Moment hierarchy for the spin-1/2 Heisenberg model on the bilayer trellis lattice, J = (1, 1, 1, 1)

Spins 1/2 sit on the infinite bilayer trellis lattice. Its 2D cell has four sites (A1 to A4), and A1(1,0) is A1 shifted by (1,0) cells. Each cell's twelve bonds form four symmetry classes:
class 1, J₁ = 1: A1–A1(1,0), A2–A2(1,0), A3–A3(1,0), A4–A4(1,0) (in a layer, making chains)
class 2, J₂ = 1: A1–A2, A1–A2(1,0), A3–A4, A3–A4(−1,0) (in a layer, making chains)
class 3, J₃ = 1: A1–A2(0,1), A3–A4(0,−1) (in a layer, making dimers)
class 4, J₄ = 1: A1–A4, A2–A3 (rungs, making dimers)
H = Σ J Sᵢ·Sⱼ counts each bond once, with ħ = 1. Bound the ground-state energy per site, e.

Bounds and proved ranges are rounded outwards (lower ends down, upper ends up). Gaps and percentages come from the printed numbers.

Let c₁, c₂, c₃, c₄ be the means of ⟨S·S⟩ over each class. Then e = c₁ + c₂ + 0.5 c₃ + 0.5 c₄. Squares give a first bound. Their four-spin terms cancel by S×S = iS, and an unbonded pair is given its extreme S·S.
Let S be A1's spin, and L₁ the sum over A1(1,0), A1(−1,0), L₂ the sum over A2, A2(1,0), L₃ the spin of A2(0,1) and L₄ the spin of A4. For U = −3.2 S − 0.4 L₁ − 0.4 L₂ − 0.5 L₃ − 0.5 L₄ + iS×(0.9 L₁ + 0.8 L₂ + L₃ + L₄) and V = 1.6 + S·(0.9 L₁ + 0.8 L₂ + L₃ + L₄),
  0 ≤ U†·U + V² = 10.24 + 9.67 S·L₁ + 8.96 S·L₂ + 10.8 S·L₃ + 10.8 S·L₄ + 0.7675 L₁² + 1.4 L₁·L₂ + 1.75 L₁·L₃ + 1.75 L₁·L₄ + 0.64 L₂² + 1.6 L₂·L₃ + 1.6 L₂·L₄ + L₃² + 2L₃·L₄ + L₄².
On average S·L₁ = 2c₁, S·L₂ = 2c₂, S·L₃ = c₃, S·L₄ = c₄, L₁² ≤ 2, L₁·L₂ ≤ 0.5 + 2c₂, L₁·L₃ ≤ 0.5, L₁·L₄ ≤ 0.5, L₂² = 1.5 + 2c₁, L₂·L₃ ≤ 0.5, L₂·L₄ ≤ 0.5, L₃² = 0.75, L₃·L₄ ≤ 0.25 and L₄² = 0.75, so 20.62 c₁ + 20.72 c₂ + 10.8 c₃ + 10.8 c₄ ≥ −18.785.
Multiplying by 0.04826 gives e ≥ −0.90657 + R, with the remainder R = 0.00488 c₁ + 0.00006 c₂ − 0.02121 c₃ − 0.02121 c₄ (rounded away from zero). Since c₁ ≥ −3/4, c₂ ≥ −3/4, c₃ ≤ 1/4 and c₄ ≤ 1/4, R ≥ −0.01431. So e ≥ −0.9209.

Any state bounds e from above. These repeat a unit along the given cell vectors, perhaps with commuting or disjoint gates on top, so that interval arithmetic can evaluate them on the infinite lattice.
optimized unit | repeated by | e ≤
20 unentangled spins | (3,−1) (2,1) | −0.5295
20 spins with 60 commuting gates exp(−iθSᶻSᶻ), one a bond, in local axes | (3,−1) (2,1) | −0.6654
one 16-site cluster | (3,1) (1,−1) | −0.6319
one 16-site cluster joined by four 4-site gates | (3,1) (1,−1) | −0.6836

The matrix ⟨P†Q⟩ over any list of operators is positive semidefinite in every state. A ground state averaged over symmetries keeps its energy, so entries can be equated under translations and 8 point operations, and many vanish or coincide by spin symmetries and time reversal. Optimizing over the remaining entries, or moments, is a semidefinite program, whose dual certificate is verified in interval arithmetic. The list is centred on A1, with 1 included, and reach is the sum of an operator's sites' distances from the centre, in bonds. For example, with A1, A1(1,0), A2 as sites 0 to 2, the matrix's real part, summed over components, includes
P \ Q | S₀ | S₁ | S₂ | iS₀×S₁ | iS₀×S₂
S₀ | 3/4 | c₁ | c₂ | −c₁ | −c₂
S₁ | c₁ | 3/4 | ⟨S₁·S₂⟩ | c₁ | 0
S₂ | c₂ | ⟨S₁·S₂⟩ | 3/4 | 0 | c₂
iS₀×S₁ | −c₁ | c₁ | 0 | 3/8 − (1/2)c₁ | (1/2)⟨S₁·S₂⟩
iS₀×S₂ | −c₂ | 0 | c₂ | (1/2)⟨S₁·S₂⟩ | 3/8 − (1/2)c₂

rung | operators added (how many) | moments | e ≥ | relative gap to −0.6836 | uncertified c₁, c₂, c₃, c₄ | seconds
1 | Sᵢ to reach 1 (7) | 11 | −1.5938 | 133% | −0.66, −0.19, −0.75, −0.75 | <0.1
2 | Sᵢ to reach 3 (47) | 78 | −1.5938 | 133% | −0.66, −0.19, −0.75, −0.75 | <0.1
3 | Sᵢ·Sⱼ on bonds to reach 3 (33) | 186 | −1.0740 | 57% | −0.41, −0.15, −0.52, −0.51 | <0.1
4 | Sᵢ×Sⱼ on bonds to reach 4 (42) | 449 | −0.7736 | 13% | −0.30, −0.12, −0.35, −0.36 | 0.2
5 | rank-2 SᵢSⱼ on bonds to reach 3 (33) | 449 | −0.7736 | 13% | −0.30, −0.12, −0.35, −0.36 | 0.2
6 | products of spins two steps apart to reach 2 (81) | 1156 | −0.7626 | 12% | −0.29, −0.12, −0.35, −0.36 | 1
7 | three-spin products to reach 2 (60) | 1384 | −0.7599 | 11% | −0.29, −0.11, −0.36, −0.36 | 2
8 | Sᵢ to reach 4 (82); Sᵢ·Sⱼ on bonds to reach 4 (42); Sᵢ×Sⱼ on bonds to reach 6 (105); rank-2 SᵢSⱼ on bonds to reach 4 (42); three-spin products to reach 3 (164) | 4133 | −0.7497 | 9.7% | −0.29, −0.10, −0.35, −0.36 | 32
Rank 2 is the symmetric traceless part of the tensor product, and pairs two steps apart get all three products. Three-spin products live on connected triples, as Sᵢ(Sⱼ·Sₖ) and Sᵢ·(Sⱼ×Sₖ). The levels of a two-arm star require c₃ + c₄ ≥ −1, but rungs 1, 2 and 3 have −1.50, −1.50 and −1.03. Rung 4 has −0.71.

Starting from rung 7's −0.7599, each group of operators is either dropped or extended by one shell, and the extensions' gains were used to choose rung 8:
operators | e ≥ if dropped | next reach (how many) | moments | e ≥ if extended
Sᵢ | −0.7812 | 4 (82) | 2137 | −0.7566
Sᵢ·Sⱼ on bonds | −0.7604 | 4 (42) | 1475 | −0.7598
Sᵢ×Sⱼ on bonds | −0.7751 | 5 (90) | 2248 | −0.7545
rank-2 SᵢSⱼ on bonds | −0.7599 | 4 (42) | 1475 | −0.7599
products of spins two steps apart | −0.7696 | 3 (135) | 1868 | −0.7585
three-spin products | −0.7626 | 3 (164) | 2027 | −0.7559
Dropping Sᵢ costs most, 0.0213 or 28% of that rung's gap. Of the extensions that were run, that of Sᵢ×Sⱼ on bonds gains most, 0.0054 or 7.1% of that rung's gap. Adding Sᵢ·Sⱼ on bonds gained 0.5198 at first, but only 0.0005 of that is lost by dropping them now.

Rung 8 raises the −0.9209 worked out above to −0.7497, with a separate certificate that isn't printed. So −0.7497 ≤ e ≤ −0.6836, which is 0.1541 to 0.2202 below the unentangled state's −0.5295. Diagonalizing 20 sites with periods (3,−1) (2,1) gives an uncertified −0.7513, which the lower bound rules out for the infinite lattice. Minimizing and maximizing a mean under rung 7 and e ≤ −0.6836 bounds it too.
symmetry-averaged mean | rung 8, uncertified | best trial state | proved range
c₁ | −0.289 | −0.302 | −0.434 to −0.050
c₂ | −0.102 | −0.049 | −0.268 to 0.023
c₃ | −0.353 | −0.320 | not run
c₄ | −0.364 | −0.345 | −0.595 to −0.081
S·S on A1–A2(1,1) (2 steps) | 0.183 | not run | −0.026 to 0.248
S·S on A1–A3 (2 steps) | 0.065 | not run | −0.063 to 0.166
S·S on A1–A3(1,1) (3 steps) | −0.178 | not run | −0.352 to 0.096
S·S on A1–A3(−1,0) (3 steps) | −0.129 | not run | not run
S·S on A1–A3(2,1) (4 steps) | 0.106 | not run | not run

At other values of the spin S, rung 7 and a state with commuting gates, its repeating unit and angles chosen afresh for each row, give these bounds, beside the rung's uncertified means, all divided by S²:
S | e/S² ≥ | e/S² ≤ | relative gap | c₁ | c₂ | c₃ | c₄ | S·S on A1–A2(1,1)
1 | −2.5646 | −2.3815 | 7.7% | −1.02 | −0.34 | −1.20 | −1.21 | 0.81
3/2 | −2.4115 | −2.2917 | 5.2% | −0.97 | −0.31 | −1.13 | −1.14 | 0.83
2 | −2.3368 | −2.2476 | 4.0% | −0.95 | −0.29 | −1.10 | −1.10 | 0.84
5/2 | −2.2927 | −2.2213 | 3.2% | −0.93 | −0.28 | −1.08 | −1.08 | 0.85
3 | −2.2637 | −2.2039 | 2.7% | −0.92 | −0.27 | −1.06 | −1.07 | 0.85